Spectral gap of a quantum graph with 13 vertices and 17 wires

The wires are AC, BK, CJ, DE, DG, DH, GI, GJ, JM of length 1; AB, AD, BI, CF, EH, EL, FH, FI of length 2. The Hamiltonian is −d²/dx², with ψ continuous and outgoing slopes that add up to zero at each vertex, so λ₁ = 0. Bound the gap λ₂. Does an extra wire raise it or lower it?

Bounds are rounded outwards (lower ones down, upper ones up). Percentages and ratios come from the printed bounds.

Cutting BK, EL or JM disconnects the graph, so rearrangement compares it only with an interval of the same length 25 (Nicaise): λ₂ ≥ π²/625 ≥ 0.0157.

From above, take ψ linear on each wire, with A = −3, B = −7, C = −3, D = 3, E = 8, F = −1, G = −1, H = 4, I = −3, J = −2, K = −8, L = 12, M = −2.

wire | ℓ | ∫ψ′² | ∫ψ | ∫ψ²
AB | 2 | 8 | −10 | 158/3
AC | 1 | 0 | −3 | 9
AD | 2 | 18 | 0 | 6
BI | 2 | 8 | −10 | 158/3
BK | 1 | 1 | −15/2 | 169/3
CF | 2 | 2 | −4 | 26/3
CJ | 1 | 1 | −5/2 | 19/3
DE | 1 | 25 | 11/2 | 97/3
DG | 1 | 16 | 1 | 7/3
DH | 1 | 1 | 7/2 | 37/3
EH | 2 | 8 | 12 | 224/3
EL | 2 | 8 | 20 | 608/3
FH | 2 | 25/2 | 3 | 26/3
FI | 2 | 2 | −4 | 26/3
GI | 1 | 4 | −2 | 13/3
GJ | 1 | 1 | −3/2 | 7/3
JM | 1 | 0 | −2 | 4
all | 25 | 231/2 | −3/2 | 544

With its mean removed, λ₂ ≤ (231/2)/(544 − (−3/2)²/25) = 11550/54391 ≤ 0.2124.

On all such functions, ∫ψ′² − 0.18∫ψ² has the diagonal (1.7, 1.7, 2.26, 3.2, 1.7, 1.14, 2.82, 1.7, 1.7, 2.82, 0.94, 0.38, 0.94) and the off-diagonals −1.03 for ℓ = 1 and −0.56 for ℓ = 2. Of its pivots 1.70, 1.52, 1.56, 2.90, 1.33, 0.931, 2.35, 0.062, −9.65, 3.75, 0.391, 0.117, 0.454, one is negative, so these functions' gap exceeds 0.18. The rest of a general ψ vanishes at the vertices, adds its energy without a cross term, and costs at least π²/4. By Cauchy–Schwarz, 1/λ₂ ≤ 1/0.18 + 4/π², so λ₂ ≥ 0.1677. Dividing the wires into equal elements, the same two arguments give:

length | nodes | lower | upper | width/upper | time
1 | 21 | 0.1978 | 0.2019 | 2.0% | 2 ms
1/2 | 46 | 0.1983 | 0.1994 | 0.55% | 3 ms
1/4 | 96 | 0.19850 | 0.19876 | 0.13% | 5 ms
1/8 | 196 | 0.198536 | 0.198600 | 0.032% | 20 ms

On a wire of length ℓ, a solution of energy k² is fixed by its end values, which allows an exact count. The number of levels below k² is Σ⌊kℓ/π⌋ plus the number of negative Gaussian pivots of the vertex matrix with diagonal Σ cot kℓ and off-diagonals −1/sin kℓ.

Here every kℓ is below π, so only the pivots count.

k | pivots, A to M | count
0.44558 | 3.71, 3.26, 3.35, 6.33, 2.86, 1.90, 5.16, −0.439, 10.9, 6.94, 0.696, 0.045, 0.0015 | 1
0.44559 | 3.71, 3.26, 3.35, 6.33, 2.86, 1.90, 5.16, −0.439, 10.9, 6.94, 0.695, 0.045, −0.00061 | 2

The count alone gives 0.1985415 ≤ λ₂ ≤ 0.1985505, and its lower bound is 13 times the first one.

An extra wire adds both a connection and some length. The same count is repeated for four of the 78 pairs of vertices, starting where the trial ψ differs most.

added | ℓ | trial ψ at its vertices | new λ₂ ≥ | new λ₂ ≤ | change of midpoint
KL | 1 | −8, 12 | 0.29629 | 0.29630 | +49%
KL | 3 | −8, 12 | 0.20035 | 0.20036 | +0.91%
KL | 8 | −8, 12 | 0.088743 | 0.088744 | −55%
EG | 1 | 8, −1 | 0.24717 | 0.24718 | +24%
EG | 3 | 8, −1 | 0.20869 | 0.20870 | +5.1%
EG | 8 | 8, −1 | 0.13265 | 0.13266 | −33%
DM | 1 | 3, −2 | 0.21080 | 0.21081 | +6.2%
DM | 3 | 3, −2 | 0.20435 | 0.20436 | +2.9%
DM | 8 | 3, −2 | 0.12653 | 0.12654 | −36%
DH | 1 | 3, 4 | 0.19555 | 0.19556 | −1.5%
DH | 3 | 3, 4 | 0.18439 | 0.18440 | −7.1%
DH | 8 | 3, 4 | 0.12529 | 0.12530 | −37%

Among these, the largest rise is 49%, for KL of length 1, and the largest fall is 55%, for KL of length 8.